The mixture A₂B₂C in a one-dimensional trap, with contact forces

Two bosons A of mass 6, two bosons B of mass 3 and one particle C of mass 1 move in ℝ, each with p²/2m + ½mx² (ħ = ω = 1). A pair at distance r has V = 0.5δ(r) for AA, V = −δ(r) for AB, V = 0.5δ(r) for AC, V = −δ(r) for BB and V = −δ(r) for BC. E is the ground-state energy.

Bounds, including those on the pairs' levels, are rounded outwards (lower ones down, upper ones up). The gap and percentages come from the printed numbers.

The total mass is 12 + 6 + 1 = 19. Post's identity makes H − 1/2 a sum of pair terms ½wp² + ½kr² + V, with k = mm′/19 and w = (m + m′)²/(19mm′). For gδ(r) the lowest level is η√(wk), where 2Γ(¾ − η/2)/Γ(¼ − η/2) = −γ and γ = g/(w³k)^¼.
pair | number | k | w | √(wk) | γ | η | level ≥
AA | 1 | 36/19 | 4/19 | 0.63158 | 1.3712 | 0.97878 | 0.6181
AB | 4 | 18/19 | 9/38 | 0.47368 | −2.985562 | −4.42931 | −2.0981
AC | 2 | 6/19 | 49/114 | 0.3684 | 1.2565 | 0.9545 | 0.3516
BB | 1 | 9/19 | 4/19 | 0.31579 | −3.87836 | −7.50434 | −2.3698
BC | 2 | 3/19 | 16/57 | 0.21053 | −4.11362 | −8.44625 | −1.7782
So E ≥ 0.5 + 0.6181 − 4 × 2.0981 + 2 × 0.3516 − 2.3698 − 2 × 1.7782 = −12.4973.

The internal kinetic energy of A₂ and B₂ can be reshared, since any normalized mix of pᵢ − P/N, pⱼ − P′/N′ and two species' relative momentum is conjugate to r, with P and P′ their total momenta. A share s from N bosons of total mass M gives like pairs w = 4s/M, and n unlike pairs √w = Σ√(s(N − 1)²/Mn) + √((M + M′)²/19MM′n). A gives 0.051 (was 12/19) to AA, 0.948 (was 6/19) to AB and 0.001 (was 1/19) to AC; B gives 0.453 (was 12/19) to AB, 0.416 (was 6/19) to BB and 0.131 (was 1/19) to BC (0.12 s to optimize).
pair | w, rounded down | √(wk) | γ | η | level ≥
AA | 0.051 × 1/3 ≥ 0.017000 | 0.1795 | 9.052 | 1.3814 | 0.2479
AB | [√(0.948 × 1/48) + √(0.453 × 1/24) + √(9/152)]² ≥ 0.27170 | 0.507346 | −2.6934136 | −3.593778 | −1.8233
AC | [√(0.001 × 1/24) + √(169/456)]² ≥ 0.37851 | 0.3457 | 1.382 | 0.9810 | 0.3391
BB | 0.416 × 2/3 ≥ 0.27733 | 0.36245 | −3.154134 | −4.94956 | −1.7940
BC | [√(0.131 × 1/12) + √(49/228)]² ≥ 0.32270 | 0.22573 | −3.705176 | −6.84612 | −1.5454
Now E ≥ 0.5 + 0.2479 − 4 × 1.8233 + 2 × 0.3391 − 1.7940 − 2 × 1.5454 = −10.7519.

From above take exp(−½Σar²), with a = 2.9 for AA, 7 for AB, 0.38 for AC, 5.1 for BB and 0.55 for BC. A pair has ⟨r²⟩ = (1/2)R and ⟨δ⟩ = 1/√(πR), where R is its resistance in a network of conductances a. Modes within A have stiffness 2 × 2.9 + 2 × 7 + 1 × 0.38 = 20.18 and within B have stiffness 2 × 7 + 2 × 5.1 + 1 × 0.55 = 24.75. Energies are rounded up.
pair | R | (1/4)a(1/m + 1/m′) | (1/4)kR | ⟨V⟩ | all such pairs
AA | 2/20.18 ≈ 0.09911 | 0.2417 | 0.0470 | 0.8961 | 1.1848
AB | (1/2)/20.18 + (1/2)/24.75 + 1/28.4495 ≈ 0.080129 | 0.8750 | 0.0190 | −1.9931 | −4.3964
AC | (1/2)/20.18 + 1/1.8184 ≈ 0.5747 | 0.1109 | 0.0454 | 0.3722 | 1.0570
BB | 2/24.75 ≈ 0.080808 | 0.8500 | 0.0096 | −1.9847 | −1.1251
BC | (1/2)/24.75 + 1/1.840 ≈ 0.5637 | 0.1834 | 0.0223 | −0.7514 | −1.0914
With the centre of mass, E ≤ −3.8711.

So −10.7519 ≤ E ≤ −3.8711. The gap 6.8808 is 53% of the trial state's Σ|⟨V⟩| = 13.1, and resharing closed 20% of Post's. Gaussians of the unrounded widths overshoot the reshared levels by totals of 0.7381 for AA, 2.7876 for AB, 0.4863 for AC, 0.6769 for BB and 1.9188 for BC, leaving 0.2731 for the trial state's extra kinetic energy and rounding. Attraction wins, as E is below the free 2.5. Without the trap this state has internal energy −4.639 or less, so some of the atoms bind by themselves.

Changing only AB gives:
V for AB | A's share to AB | Post | reshared | upper
δ(r) | 0.522 | −1.855 | −0.019 | 3.911
−0.5δ(r) | 0.825 | −6.041 | −4.609 | −0.650
−2δ(r) | 0.992 | −37.870 | −30.960 | −15.260